An electron around a charged core in a spherical shell with a Robin wall: local-energy bounds

In effective atomic units, H = −½∇² − 1/r acts in the 3D continuum region 1 < r < 4, with ψ = 0 at r = 1 and ∂ψ/∂r = −ψ at r = 4. Bound E, the lowest level with ℓ = 0, from both sides. Levels are counted within that sector.

Bounds, including intermediate ones, are rounded outwards (lower ones down, upper ones up). Gaps and shortfalls come from the printed numbers.

Since −1/r ≥ −1, and the lowest level without it is at least 0.3034, E ≥ −0.6966.

Put r = 1 + 3x and write the radial function as f(x)/r. On 0 < x < 1,
  Hf = [−(1 + 3x)f″ − 18f]/(18 + 54x).
The boundary conditions are f(0) = 0 and f′(1) = −(9/4)f(1). If f > 0 inside, E lies between the extremes of the local energy e = Hf/f (Barta). For e to stay finite, f needs f″(0) = 0.

For f = a₀ + a₁x + a₂x² + a₃x³ that means a₀ = 0, a₂ = 0 and 9a₀ + 13a₁ + 17a₂ + 21a₃ = 0, so f = 21x − 13x³ = x(21 − 13x²). Then e = (−50 + 39x + 39x²)/(63 + 189x − 39x² − 117x³), which is least at x = 0 and greatest at x = 1, so −50/63 ≤ E ≤ 7/24.

Degree 4 allows:
  f = x(16 − 23x² + 11x³) = 16x − 23x³ + 11x⁴,
  f′ = 16 − 69x² + 44x³,
  f″ = −138x + 132x²,
  (18 + 54x)·Hf = −150x + 282x² + 18x³ − 198x⁴,
  e = (−25 + 47x + 3x² − 33x³)/(48 + 144x − 69x² − 174x³ + 99x⁴).
Expand both polynomials in x^j(1 − x)^(4 − j):
j | numerator | denominator | ratio
0 | −25 | 48 | −0.521
1 | −53 | 336 | −0.158
2 | −6 | 651 | −0.009
3 | 14 | 312 | 0.045
4 | −8 | 48 | −0.167
The denominators are positive, so f has no other zero and e is a weighted mean of the ratios. Rows 0 and 3 prove −0.521 ≤ E ≤ 0.045.

Degree 7 does better:
  f = x(18 − 49x² + 70x³ − 55x⁴ + 25x⁵ − 5x⁶) = 18x − 49x³ + 70x⁴ − 55x⁵ + 25x⁶ − 5x⁷,
  f′ = 18 − 147x² + 280x³ − 275x⁴ + 150x⁵ − 35x⁶,
  f″ = −294x + 840x² − 1100x³ + 750x⁴ − 210x⁵,
  (18 + 54x)·Hf = −30x + 42x² − 538x³ + 1290x⁴ − 1050x⁵ + 180x⁶ + 90x⁷,
  e = (−15 + 21x − 269x² + 645x³ − 525x⁴ + 90x⁵ + 45x⁶)/(162 + 486x − 441x² − 693x³ + 1395x⁴ − 1260x⁵ + 630x⁶ − 135x⁷).
Expand both polynomials in x^j(1 − x)^(7 − j):
j | numerator | denominator | ratio
0 | −15 | 162 | −0.0926
1 | −84 | 1620 | −0.0519
2 | −458 | 5877 | −0.0779
3 | −910 | 10062 | −0.0904
4 | −740 | 9603 | −0.0771
5 | −305 | 5049 | −0.0604
6 | −94 | 1368 | −0.0687
7 | −8 | 144 | −0.0556
Rows 0 and 1, rounded outwards, prove −0.0926 ≤ E ≤ −0.0518.

The next level in the sector is Δ ≈ 1.11 higher. Polynomials fitted to flatten e about a numerical solution's energy, checked exactly, give:
degree | lower | upper | gap/Δ | seconds
5 | −0.15 | −0.02 | 0.12 | 0.007
7 | −0.0767 | −0.0673 | 0.0085 | 0.009
9 | −0.07222 | −0.07133 | 8.0e-4 | 0.01
11 | −0.071806 | −0.071715 | 8.2e-5 | 0.02
14 | −0.0717610 | −0.0717577 | 3.0e-6 | 0.02
17 | −0.07175939 | −0.07175927 | 1.1e-7 | 0.03

At E ≈ −0.07176 the eigenfunction's series begins x − 2.78x³ + 4.5x⁴ − 5.77x⁵, and f/18 begins x − 2.72x³ + 3.89x⁴ − 3.06x⁵. The printed f of degree 7 has ⟨r⟩ ≈ 2.779, against 2.774 for the eigenfunction (both uncertified). Its bounds are 0.037 Δ apart, while its mean energy is only 2.0e-5 Δ above E (from unrounded values). The comparison bound falls short of the best upper bound by 0.56 Δ (potential's minimum).

Local-energy bounds on the lowest level at four values of ℓ:
ℓ | lower | upper
0 | −0.0718 | −0.0717
1 | 0.0801 | 0.0802
2 | 0.3533 | 0.3534
3 | 0.7137 | 0.7138
So E lies below every level of ℓ = 1, 2 and 3.